Three-index conditions on a few orbitals: FPB with B–P–F at 180°, (5e, 5o)

The model geometry is Cs, with these bond lengths in Å: B–P 1.80; P–F 1.64. Angle: F–P–B 100°. From there the angle B–P–F is set to 180°. H is the Coulomb Hamiltonian of 5 electrons in the 5 natural orbitals of a ²A′ CASSCF/cc-pVDZ solution, with 12 inner orbitals (10 a′, 2 a″) kept full. This finite model is defined by its integrals in double precision, and its lower bounds say nothing about the continuum.

Orbitals (Cs labels; main atomic weights):
1 (a″): π(B–P); P 3p 61%, B 2p 37%
2 (a′): σ*(B–P, P–F); B 2s 47%, P 3s 25%
3 (a′): mixed π; P 3p 80%, B 2p 16%
4 (a′): σ*(B–P, P–F); B 2p 47%, P 3s 21%
5 (a″): π*(B–P); B 2p 62%, P 3p 35%

The determinant Φ with occupations |22100⟩ and unpaired spins up lies at −464.6494 hartree. E is H's lowest doublet eigenvalue, in millihartree (mEh) from there, and −E will be called the correlation energy. On which orbitals must T1 and T2′ be imposed to mend the DQG lower bound?

Energy bounds are rounded outwards (lower ones down, upper ones up). The gaps and percentages that follow come from the printed numbers.

⟨H⟩ is linear in the one- and two-electron density matrices (the moments), so its minimum under conditions that every state obeys is a lower bound, here certified in interval arithmetic. The minimizing moments are called the optimum. With annihilators a, occupations n = a†a and their total N, ⟨B†B⟩ ≥ 0 for any linear combination B of monomials aa (D), a†a† (Q) or a†a (G). For aaa (T1) or a†aa (T2), the three-electron terms cancel in ⟨B†B + BB†⟩ ≥ 0. T2′ is ⟨B†B + CC†⟩ ≥ 0, where C is of type a†aa and B adds single annihilators to it. With S_z = S = 1/2, the sum rules are ⟨X(N↑ − 3)⟩ = ⟨X(N↓ − 2)⟩ = ⟨XS₊⟩ = 0 for X = 1 or a†a.

Full CI (39 ²A′ functions) gives a state Ψ with the leading weights |22100⟩ 0.850, |11111⟩ 0.041, |20120⟩ 0.032, |21110⟩ 0.025, |02102⟩ 0.023, |20102⟩ 0.0095 and occupations 1.883, 1.839, 1.000, 0.150, 0.128. Ψ proves E ≤ −75.461 and is numerically exact, so a lower bound's gap to that is its own slack. DQG gives E ≥ −82.02 in 0.2 s, a gap of 6.559 mEh, or 8.7% of the correlation energy.

Restricted to k orbitals, T1 and T2′ are matrices with one row for each operator, or C(2k,3) + 2k C(2k,2) + 2k rows. The DQG optimum, with (uncertified) occupations 1.844, 1.828, 1.015, 0.171, 0.143, violates them by over 10⁻⁵ on 8 of the 10 pairs, 10 of the 10 triples and 5 of the 5 quadruples of orbitals. An eigenvalue is the least value of a condition's mean square over B with coefficients of norm 1. Each line below adds the conditions on one of the most violated sets to DQG, or on all sets of a size at once, as separate matrices.
orbitals | rows | lowest eigenvalue | E ≥ | DQG gap closed
{1,3} | 32 | −0.016 | −81.69 | 5.0%
{2,5} | 32 | −0.011 | −81.70 | 4.9%
{2,4,5} | 116 | −0.018 | −80.39 | 25%
{1,3,4} | 116 | −0.017 | −81.41 | 9.3%
{1,3,5} | 116 | −0.017 | −81.51 | 7.8%
{1,2,4,5} | 288 | −0.030 | −76.335 | 87%
{2,3,4,5} | 288 | −0.020 | −79.42 | 40%
{1,2,3,5} | 288 | −0.019 | −80.27 | 27%
{1,3,4,5} | 288 | −0.018 | −80.25 | 27%
all pairs | 320 | – | −81.18 | 13%
all triples | 1160 | – | −79.31 | 41%
all quadruples | 1440 | – | −76.156 | 89%

Now grow the best of those quadruples, 1 [π(B–P)], 2, 4 [σ*(B–P, P–F)] and 5 [π*(B–P)], by adding each time the orbital that exposes the lowest eigenvalue. The DQG optimum violates T1 on the set. Take B₁ = a₄↓a₄↑a₁↑ and B₂ = a₅↓a₄↑a₂↑ (braces are anticommutators).
rounded mean of | Ψ | DQG
{B₁†, B₁} = n₁↑n₄↑n₄↓ + (1−n₁↑)(1−n₄↑)(1−n₄↓) = 1 − n₁↑ − n₄↑ − n₄↓ + n₁↑n₄↑ + n₁↑n₄↓ + n₄↑n₄↓ | 0.057 | 0.073
{B₂†, B₂} = n₂↑n₄↑n₅↓ + (1−n₂↑)(1−n₄↑)(1−n₅↓) | 0.013 | −0.001
{B₁†, B₂} = [n₄↑ + (1−n₄↑)]a†₁↑a†₄↓a₅↓a₂↑ = a†₁↑a†₄↓a₅↓a₂↑ | −0.027 | −0.029
The last column's −0.001 for B₂ is already impossible, and the cross term makes it worse. For B = B₁ + 2B₂, ⟨B†B + BB†⟩ = 0.073 − 4×0.001 − 4×0.029 = −0.047, against 0.001 in Ψ.
The DQG optimum violates T2′ on the set. Take B₁ = a†₄↓a₅↑a₂↓ and B₂ = a†₅↓a₅↑a₁↓.
rounded mean of | Ψ | DQG
{B₁†, B₁} = n₂↓(1−n₄↓)n₅↑ + (1−n₂↓)n₄↓(1−n₅↑) = n₄↓ − n₂↓n₄↓ + n₂↓n₅↑ − n₄↓n₅↑ | 0.070 | 0.070
{B₂†, B₂} = n₁↓n₅↑(1−n₅↓) + (1−n₁↓)(1−n₅↑)n₅↓ | 0.032 | 0.019
{B₁†, B₂} = −[n₅↑ + (1−n₅↑)]a†₂↓a†₅↓a₄↓a₁↓ = −a†₂↓a†₅↓a₄↓a₁↓ | 0.040 | 0.046
In the last column the cross term's size exceeds the Cauchy–Schwarz limit √(0.070×0.019) = 0.036. For B = B₁ − 2B₂, ⟨B†B + BB†⟩ = 0.070 + 4×0.019 − 4×0.046 = −0.038, against 0.038 in Ψ. With 288 rows on {1,2,4,5} (0.3 s), E ≥ −76.335: 87% of the DQG gap is closed.

Orbital 3 [mixed π] comes last. The previous optimum violates T1 on the enlarged set. For B = a₄↑a₃↓a₃↑, {B†, B} = n₃↑n₃↓n₄↑ + (1−n₃↑)(1−n₃↓)(1−n₄↑) = 1 − n₃↑ − n₃↓ − n₄↑ + n₃↑n₃↓ + n₃↑n₄↑ + n₃↓n₄↑ has the rounded mean 0.0000 in Ψ, but −0.0009 in that optimum.
The previous optimum violates T2′ on the enlarged set. For B = a†₂↑a₃↓a₃↑, {B†, B} = (1−n₂↑)n₃↑n₃↓ + n₂↑(1−n₃↑)(1−n₃↓) = n₂↑ − n₂↑n₃↑ − n₂↑n₃↓ + n₃↑n₃↓ has the rounded mean 0.0000 in Ψ, but −0.0012 in that optimum. With 580 rows on {1,2,3,4,5} (1.3 s), E ≥ −75.789: 95% of the DQG gap is closed, and 0.328 mEh (0.43% of the correlation energy) is left.

Leaving one orbital out loses part of the full gain, from DQG to T1 and T2′ on all orbitals:
orbital | occupation in Ψ | E ≥ | share of the full gain lost
1 [π(B–P)] | 1.883 | −79.42 | 58%
2 [σ*(B–P, P–F)] | 1.839 | −80.25 | 72%
3 [mixed π] | 1.000 | −76.335 | 8.8%
4 [σ*(B–P, P–F)] | 0.150 | −80.27 | 72%
5 [π*(B–P)] | 0.128 | −80.11 | 69%

So 4 of the 5 orbitals, with 50% of the rows, bring 91% of what all 5 gain.